Exact dimer ground states of the spin-1 Majumdar–Ghosh zigzag chain

Each cell n ∈ ℤ has spins aₙ and bₙ of length 1 (ħ = 1), in that order. With Tₙ = aₙ + bₙ,

H = D + λV, D = Σₙ 0.5 Tₙ², V = Σₙ [bₙ·Tₙ₊₁ + aₙ₊₁·Tₙ].

Singlets on these dimers have energy 0. Bracket the range −λ₋ ≤ λ ≤ λ₊ in which no state is lower.

Bounds are rounded outwards (lower ones down, upper ones up). Percentages come from the printed bounds.

If C is a spin, or a sum of spins, outside a dimer of total spin T, and has length at most ℓ, then −r T²/2 ≤ C·T ≤ ℓ T²/2, with r = 1 for ℓ = ½ and ℓ + 1 otherwise, the triplet being the worst case. H ≥ 0 as long as each dimer's term in D pays for its terms in λV.

For λ > 0, the terms of V, grouped by dimer, obey (bₙ₋₁ + aₙ₊₁)·Tₙ ≥ −3 Tₙ²/2, so λ₊ ≥ 1/3. H is also the sum of the translates of

0.125 T₁² + 0.25 T₂² + 0.125 T₃² + λ[0.5 b₁·T₂ + 0.5 b₂·T₃ + 0.5 a₂·T₁ + 0.5 a₃·T₂],

which on a₁…b₃ first turns negative at |λ| = 0.3563 for total spin 0, 0.3553 for 1, 0.4989 for 2 and 0.6367 for 3 (and no sooner for any other), so λ₊ ≥ 0.355.

Any state with ⟨λV⟩ < 0 wins once |λ| > ⟨D⟩/|⟨V⟩|. Trial states that gained little or nothing are left out. As a product state that repeats every cell, couple b₁ with a₂ to a singlet, so that ⟨b₁·a₂⟩ = −2. Per cell this has ⟨D⟩ = 2 and ⟨V⟩ = −4, so λ₊ ≤ 1/2. The best state of a finite run, with singlets elsewhere, gives λ₊ ≤ 0.4991 on a₁…b₃ (total spin 1) and 0.4479 on a₁…b₄ (1). Matrix-product states of bond dimension χ give λ₊ ≤ 0.7254/1.9305 ≤ 0.3758 (χ = 4), 0.6655/1.8209 ≤ 0.3655 (χ = 8) and 0.6763/1.8608 ≤ 0.3635 (χ = 16). The shares printed above for a₁…b₃ are rounded, so its optimized bound below is higher. Sharing each term among its copies in a cluster, equally or optimally, gives these lower bounds on λ₊:

best cluster tried of each length | equal shares | optimized | short of 0.3635 by | time
b₁…a₃ | 0.333 | 0.333 | 8.4% | 0.03 s
a₁…a₃ | 0.291 | 0.337 | 7.3% | 0.05 s
a₁…b₃ | 0.332 | 0.3561 | 2.0% | 0.1 s
a₁…a₄ | 0.316 | 0.3587 | 1.3% | 0.4 s
b₁…a₅ | 0.3552 | 0.3599 | 0.99% | 4 s

So 0.3599 ≤ λ₊ ≤ 0.3635. The lower bound comes from the row b₁…a₅, and the upper from the state with χ = 16, by separate certificates that are not printed.

For λ < 0, the terms of −V, grouped by dimer, obey −(bₙ₋₁ + aₙ₊₁)·Tₙ ≥ −2 Tₙ²/2, so λ₋ ≥ 1/2. H is also the sum of the translates of

0.25 T₁² + 0.25 T₂² + λ[b₁·T₂ + a₂·T₁],

which on a₁…b₂ first turns negative at |λ| = 0.5228 for total spin 1, 0.6025 for 2, 0.6861 for 3 and 0.7500 for 4 (and no sooner for any other), so λ₋ ≥ 0.522.

As a product state that repeats every cell, point a₁, b₁ up. Per cell this has ⟨D⟩ = 3 and ⟨V⟩ = 4, so λ₋ ≤ 3/4. Finite runs give λ₋ ≤ 0.7420 on a₁…b₃ (total spin 1) and 0.6574 on a₁…b₄ (1). Matrix-product states give λ₋ ≤ 0.9048/1.4767 ≤ 0.6128 (χ = 8), 0.41361/0.73492 ≤ 0.5628 (χ = 16) and 0.42994/0.76514 ≤ 0.562 (χ = 32). Clusters give these lower bounds on λ₋:

best cluster tried of each length | equal shares | optimized | short of 0.562 by | time
a₁…b₂ | 0.522 | 0.522 | 7.1% | 0.03 s
a₁…a₃ | 0.4519 | 0.526 | 6.4% | 0.04 s
b₁…a₄ | 0.528 | 0.532 | 5.3% | 0.09 s
a₁…a₄ | 0.477 | 0.538 | 4.3% | 0.4 s
b₁…a₅ | 0.542 | 0.545 | 3.0% | 4 s

So 0.545 ≤ λ₋ ≤ 0.562. The lower bound comes from the row b₁…a₅, and the upper from the state with χ = 32, by separate certificates that are not printed.